The dipole polarizability of a harmonic well with a Lorentzian bump, in three dimensions

One particle moves in the 3D continuum with H = −½∇² + V and V = r²/2 + 7/(r² + 2). The positive function ψ = (1 + r²/2) exp(−r²/2) solves Hψ = Eψ with E = 7/2, and so is the ground state. For W = r cos θ, bound α = 2⟨Wψ|(H − E)⁻¹|Wψ⟩/⟨ψ|ψ⟩ from both sides, using only averages in ψ. Bounds are rounded outwards. Widths are taken from the printed bounds; other table entries, intermediate steps and diagnostics use unrounded values.

As an exception, percentages come from the printed numbers.

The density ψ² has ⟨r²⟩ = 273/110 and ⟨r⁴⟩ = 405/44. With u = rψ′/ψ, ⟨u²⟩ = 189/44, ⟨u²r²⟩ = 189/8 and ⟨u²r⁴⟩ = 2457/16, and by parts ⟨2urᵏ⟩ = −(k + 3)⟨rᵏ⟩. The angular factor Y = cos θ has mean square 1/3, and −r²∇²Y = 2Y.

For a trial response Fψ, the energy above E is ½⟨|∇F|²⟩, so Hylleraas's principle reads α ≥ ⟨4FW − |∇F|²⟩. With F = f(r)Y this is (1/3)⟨4fr − f′² − 2f²/r²⟩. The best multiple of r gives Kirkwood's α ≥ (1/3)×(273/55)²/3 = 8281/3025 ≈ 2.737. Adding r³ gives the matrix [3, 273/22; 273/22, 405/4] and source v = (273/55, 405/22), so f = 7371r/4027 − 856r³/20135 and α ≥ (1/3)×8.30279 ≈ 2.7675.

From above, take any flow J that carries the induced charge, −∇·(ψ²J) = 2ψ²W. Then ⟨4FW − |∇F|²⟩ = ⟨|J|² − |J − ∇F|²⟩, so α ≤ ⟨|J|²⟩ (Thomson's principle), with no need for a gap. For J = aY r̂ + br∇Y, any a(r) fixes 2b = 2r² + ra′ + (2 + 2u)a, and α ≤ (1/3)⟨a² + 2b²⟩. A purely angular flow gives α ≤ (2/3)⟨r⁴⟩ = 135/22 ≈ 6.137. For a = c, the bound is (1/6)[405/11 − 2×(819/55)c + Bc²], with B = 4×(189/44) − 6 = 123/11. At c = 273/205 it is α ≤ 31923/11275 ≈ 2.832. Two terms have B = [123/11, 987/22; 987/22, 11637/44] and the source 3v, so a = 196371/126995 − 6792r²/126995 and α ≤ 2.7911.

With n terms on each side (powers 1, 3, 5, 7, … in f, and one lower in a):
n | ms | α ≥ | α ≤ | width/α
1 | 1 | 2.737 | 2.832 | 3.4%
2 | 4 | 2.767 | 2.792 | 0.90%
3 | 10 | 2.7721 | 2.7797 | 0.27%
4 | 16 | 2.7731 | 2.7760 | 0.10%
6 | 39 | 2.77348 | 2.77397 | 0.018%
8 | 71 | 2.773525 | 2.773625 | 0.0036%
12 | 210 | 2.7735316 | 2.7735380 | 0.00023%

Before rounding, the width is exactly ⟨|J − ∇F|²⟩. The flow accounts for 62% of it at n = 1 and 74% at n = 2. Kirkwood's value, 8281/3025, is 1.3% too low. Read backwards with the last row, Unsöld's α ≤ 2⟨W²⟩/Δ limits the gap Δ from E to this channel's spectrum to at most 0.5966.